Checking a proposed bound for an Ising–XXZ model on a graph of six sites and eight bonds

Each site has a spin ½ with Pauli matrices X, Y, Z, and a string is a product of these. A bound on the lowest eigenvalue E₀ is claimed by adding the numbered lines. Is the proof sound, and is the claim true?
  (a) H = −2Z₁Z₂ − 2Z₁Z₃ − 2Z₁Z₄ − 2Z₂Z₅ − 2Z₃Z₅ − 2Z₄Z₅ − 2Z₄Z₆ − 2Z₅Z₆ + X₁X₃ + Y₁Y₃ + X₄X₅ + Y₄Y₅
    (1) −2Z₁Z₃ + X₁X₃ + Y₁Y₃ ≥ −2, as the strings commute, and their product keeps the three terms from all being negative
    (2) −2Z₄Z₅ + X₄X₅ + Y₄Y₅ ≥ −2, as one term is frustrated
    (3) −2Z₁Z₂ ≥ −2
    (4) −2Z₁Z₄ ≥ −2
    (5) −2Z₂Z₅ ≥ −2
    (6) −2Z₃Z₅ ≥ −2
    (7) −2Z₄Z₆ ≥ −2
    (8) −2Z₅Z₆ ≥ −2
    Claim: E₀ ≥ −16
  (b) H = Z₁Z₂ + Z₁Z₃ + 3Z₁Z₄ + 2Z₂Z₅ + 2Z₃Z₅ + 3Z₄Z₅ + 2Z₄Z₆ + 3Z₅Z₆ + 4X₁X₂ + 4Y₁Y₂ + 4X₅X₆ + 4Y₅Y₆
    (1) 3Z₄Z₅ + 2Z₄Z₆ + 3Z₅Z₆ ≥ −4, as one term is frustrated
    (2) 4X₁X₂ + Z₁Z₃ ≥ −4, as when one string is ±1 the rest have mean 0
    (3) Z₁Z₂ ≥ −1
    (4) 4Y₁Y₂ + 3Z₁Z₄ ≥ −4, as when one string is ±1 the rest have mean 0
    (5) 2Z₂Z₅ + 4X₅X₆ ≥ −4, as when one string is ±1 the rest have mean 0
    (6) 2Z₃Z₅ + 4Y₅Y₆ ≥ −4, as when one string is ±1 the rest have mean 0
    Claim: E₀ ≥ −21
  (c) H = Z₁Z₂ + Z₁Z₃ + Z₁Z₄ + Z₂Z₅ + Z₃Z₅ + Z₄Z₅ + Z₄Z₆ + Z₅Z₆ + 3X₅X₆ + 3Y₅Y₆ + 3X₁X₃ + 3Y₁Y₃
    (1) Z₄Z₅ + Z₄Z₆ + Z₅Z₆ ≥ −1, as one term is frustrated
    (2) Z₁Z₂ + 3X₁X₃ ≥ −√10, as these anticommute
    (3) Z₁Z₃ ≥ −1
    (4) 3Y₁Y₃ + Z₁Z₄ ≥ −3, as when one string is ±1 the rest have mean 0
    (5) Z₂Z₅ + 3X₅X₆ ≥ −√10, as these anticommute
    (6) Z₃Z₅ + 3Y₅Y₆ ≥ −3, as when one string is ±1 the rest have mean 0
    Claim: E₀ ≥ −8 − 2√10

Proved bounds are rounded outwards (lower ones down, upper ones up). Percentages come from the rounded numbers as printed.

(a) Line by line:
(1) (−Z₁Z₃)(X₁X₃) = Y₁Y₃, so when the first two terms are negative the third is positive. The cheapest term to give up leaves −2.
(2) (−Z₄Z₅)(X₄X₅) = Y₄Y₅, so when the first two terms are negative the third is positive. The cheapest term to give up leaves −2.
(3) (−2Z₁Z₂)² = 4, so the minimum is −2.
(4) (−2Z₁Z₄)² = 4, so the minimum is −2.
(5) (−2Z₂Z₅)² = 4, so the minimum is −2.
(6) (−2Z₃Z₅)² = 4, so the minimum is −2.
(7) (−2Z₄Z₆)² = 4, so the minimum is −2.
(8) (−2Z₅Z₆)² = 4, so the minimum is −2.
The left sides add up to H. So the proof is sound, and E₀ ≥ −16.

For an upper bound, take the uniform mixture with Z₁Z₂ = Z₁Z₃ = Z₃Z₅ = Z₄Z₅ = Z₄Z₆ = 1. Only products of the fixed strings have nonzero means, so ⟨Z₁Z₄⟩ = ⟨Z₂Z₅⟩ = ⟨Z₅Z₆⟩ = 1, ⟨X₁X₃⟩ = ⟨Y₁Y₃⟩ = ⟨X₄X₅⟩ = ⟨Y₄Y₅⟩ = 0. This gives ⟨H⟩ = −2 − 2 − 2 − 2 − 2 − 2 − 2 − 2 = −16. The bounds meet, so E₀ = −16.

(b) Line by line:
(1) (Z₄Z₅)(Z₄Z₆) = Z₅Z₆, so when the first two terms are negative the third is positive. The cheapest term to give up leaves −4.
(2) (4X₁X₂ + Z₁Z₃)² = 17, so the minimum is −√17, not −4. It is reached where no one string is ±1.
(3) (Z₁Z₂)² = 1, so the minimum is −1.
(4) (4Y₁Y₂ + 3Z₁Z₄)² = 25, so the minimum is −5, not −4. It is reached where no one string is ±1.
(5) (2Z₂Z₅ + 4X₅X₆)² = 20, so the minimum is −2√5, not −4. It is reached where no one string is ±1.
(6) (2Z₃Z₅ + 4Y₅Y₆)² = 20, so the minimum is −2√5, not −4. It is reached where no one string is ±1.
The left sides add up to H. With lines (2), (4), (5) and (6) corrected, the argument proves only E₀ ≥ −4 − √17 − 1 − 5 − 2√5 − 2√5 = −10 − 4√5 − √17 ≥ −23.0674, against the claimed −21.

For an upper bound, take these blocks side by side (unnormalized, with Z = 1 on ↑):
  2|↑↓↓⟩ − |↓↑↓⟩ on sites 1, 2 and 3, with ⟨Z₁⟩ = 3/5, ⟨Z₂⟩ = ⟨Z₁Z₃⟩ = −3/5, ⟨Z₃⟩ = ⟨Z₁Z₂⟩ = −1, ⟨X₁X₂⟩ = ⟨Y₁Y₂⟩ = −4/5
  5|↓↑↓⟩ − 3|↓↓↑⟩ on sites 4, 5 and 6, with ⟨Z₄⟩ = ⟨Z₅Z₆⟩ = −1, ⟨Z₅⟩ = ⟨Z₄Z₆⟩ = 8/17, ⟨Z₄Z₅⟩ = −8/17, ⟨X₅X₆⟩ = ⟨Y₅Y₆⟩ = −15/17
A term's mean is the product of its parts' means in the blocks. This gives ⟨H⟩ = −1 − 3/5 + 3·(3/5)·(−1) + 2·(−3/5)·(8/17) + 2·(−1)·(8/17) + 3·(−8/17) + 2·(8/17) + 3·(−1) + 4·(−4/5) + 4·(−4/5) + 4·(−15/17) + 4·(−15/17) = −1856/85 ≤ −21.8352. That is below the claimed bound, so the claim is false.

Hence −23.0674 ≤ E₀ ≤ −21.8352, a gap of 5.6% of the trial energy's depth below the spectrum's mean (at 0). Numerically (uncertified) E₀ ≈ −21.9427, so the lower bound has 91% of the slack.

(c) Line by line:
(1) (Z₄Z₅)(Z₄Z₆) = Z₅Z₆, so when the first two terms are negative the third is positive. The cheapest term to give up leaves −1.
(2) (Z₁Z₂ + 3X₁X₃)² = 10, so the minimum is −√10.
(3) (Z₁Z₃)² = 1, so the minimum is −1.
(4) (3Y₁Y₃ + Z₁Z₄)² = 10, so the minimum is −√10, not −3. It is reached where no one string is ±1.
(5) (Z₂Z₅ + 3X₅X₆)² = 10, so the minimum is −√10.
(6) (Z₃Z₅ + 3Y₅Y₆)² = 10, so the minimum is −√10, not −3. It is reached where no one string is ±1.
The left sides add up to H. With lines (4) and (6) corrected, the argument proves only E₀ ≥ −1 − √10 − 1 − √10 − √10 − √10 = −2 − 4√10 ≥ −14.6492, against the claimed −8 − 2√10 ≈ −14.3246.

For an upper bound, take these blocks side by side:
  3|↑↓↓⟩ − 2|↓↓↑⟩ on sites 1, 2 and 3, with ⟨Z₁⟩ = 5/13, ⟨Z₂⟩ = ⟨Z₁Z₃⟩ = −1, ⟨Z₃⟩ = ⟨Z₁Z₂⟩ = −5/13, ⟨X₁X₃⟩ = ⟨Y₁Y₃⟩ = −12/13
  5|↓↑↓⟩ − 4|↓↓↑⟩ on sites 4, 5 and 6, with ⟨Z₄⟩ = ⟨Z₅Z₆⟩ = −1, ⟨Z₅⟩ = ⟨Z₄Z₆⟩ = 9/41, ⟨Z₄Z₅⟩ = −9/41, ⟨X₅X₆⟩ = ⟨Y₅Y₆⟩ = −40/41
This gives ⟨H⟩ = −5/13 − 1 + (5/13)·(−1) + (−1)·(9/41) + (−5/13)·(9/41) − 9/41 + 9/41 − 1 + 3·(−40/41) + 3·(−40/41) + 3·(−12/13) + 3·(−12/13) = −7710/533 ≤ −14.4652. That is below the claimed bound, so the claim is false.

Hence −14.6492 ≤ E₀ ≤ −14.4652, a gap of 1.3% of the trial energy's depth below the spectrum's mean (at 0). Numerically E₀ ≈ −14.5043, so the lower bound has 79% of the slack.